Onsager's bound for 39 line charges in an anisotropic harmonic trap

39 classical line charges (or point vortices) move in a plane: 25 of kind A (charge q = 1), 12 of kind B (charge q = 4) and 2 of kind C (charge q = 13). A pair at distance r has the energy −qq′ ln r, and the trap gives each particle q(x² + 2y²)/2. Enclose the lowest energy E₀.

Bounds are rounded outwards (lower ones down, upper ones up). Gaps come from the printed bounds, and shares of the gap are rounded so that they add up.

Onsager's idea is to smear each charge over a disc of radius a. By Newton's theorem that can only lower the repulsions, and it adds the self-energy q²(1/8 − ½ ln a). The result is a charged fluid, whose energy is convex in its density, so it can't lie below the fluid's equilibrium.

The fluid. A uniform ellipse with charge Q = 99 and semi-axes X, Y has the inner field 2Q(x/X, y/Y)/(X + Y). To cancel the trap it needs X(X + Y) = 198 and Y(X + Y) = 99. So (X + Y)² = 297, X = 11.4891 and Y = 5.7446. Its energy is Q²[3/8 − ½ ln((X + Y)/2)] = 9801[3/8 − ¼ ln(297/4)] = −6878.9244.

Smearing also raises a particle's trap energy by (3/8)qa². The two costs are least at a² = (2/3)q, when the disc has the fluid's density, and then total q²(3/8 − ½ ln a). The table uses the unrounded a.
kind | a | cost each | cost in all
A | 0.8165 | 0.476366 | 11.9092
B | 1.633 | 2.076683 | 24.9202
C | 2.9439 | −27.86321 | −55.7264
Subtracting (−18.8970) gives E₀ ≥ −6860.028.

The best of 300 numerical descents gives −6860.028 ≤ E₀ ≤ −6859.309. Smearing adds 92.50 to each of its second moments Σqx², which the table compares with the fluid's.
axis | fluid's edge | farthest particle | fluid's moment | crystal's | smeared crystal's
x | 11.49 | 10.70 | 3267 | 3175 | 3268
y | 5.74 | 5.08 | 816.8 | 724.0 | 816.5

Overlapping discs account for 11.3% of the gap (uncertified, from unrounded values): 12 AA pairs within 1.63, the closest at 1.37 (0.8%); 26 AB pairs within 2.45, the closest at 2.13 (3.1%); 14 AC pairs within 3.76, the closest at 3.43 (2.8%); 16 BB pairs within 3.27, the closest at 2.93 (3.0%) and 4 BC pairs within 4.58, the closest at 4.23 (1.6%). The rest is the smeared crystal's energy above the fluid's. Relative to Σq² = 555, the gap is 0.13%. Other shapes, each at its best size, do no better:
smearing | lower bound | gap
hollow rings | −6886.9 | 5.0%
Gaussian clouds | −6870.8 | 2.1%
discs of one radius, 1.933 | −6904.2 | 8.1%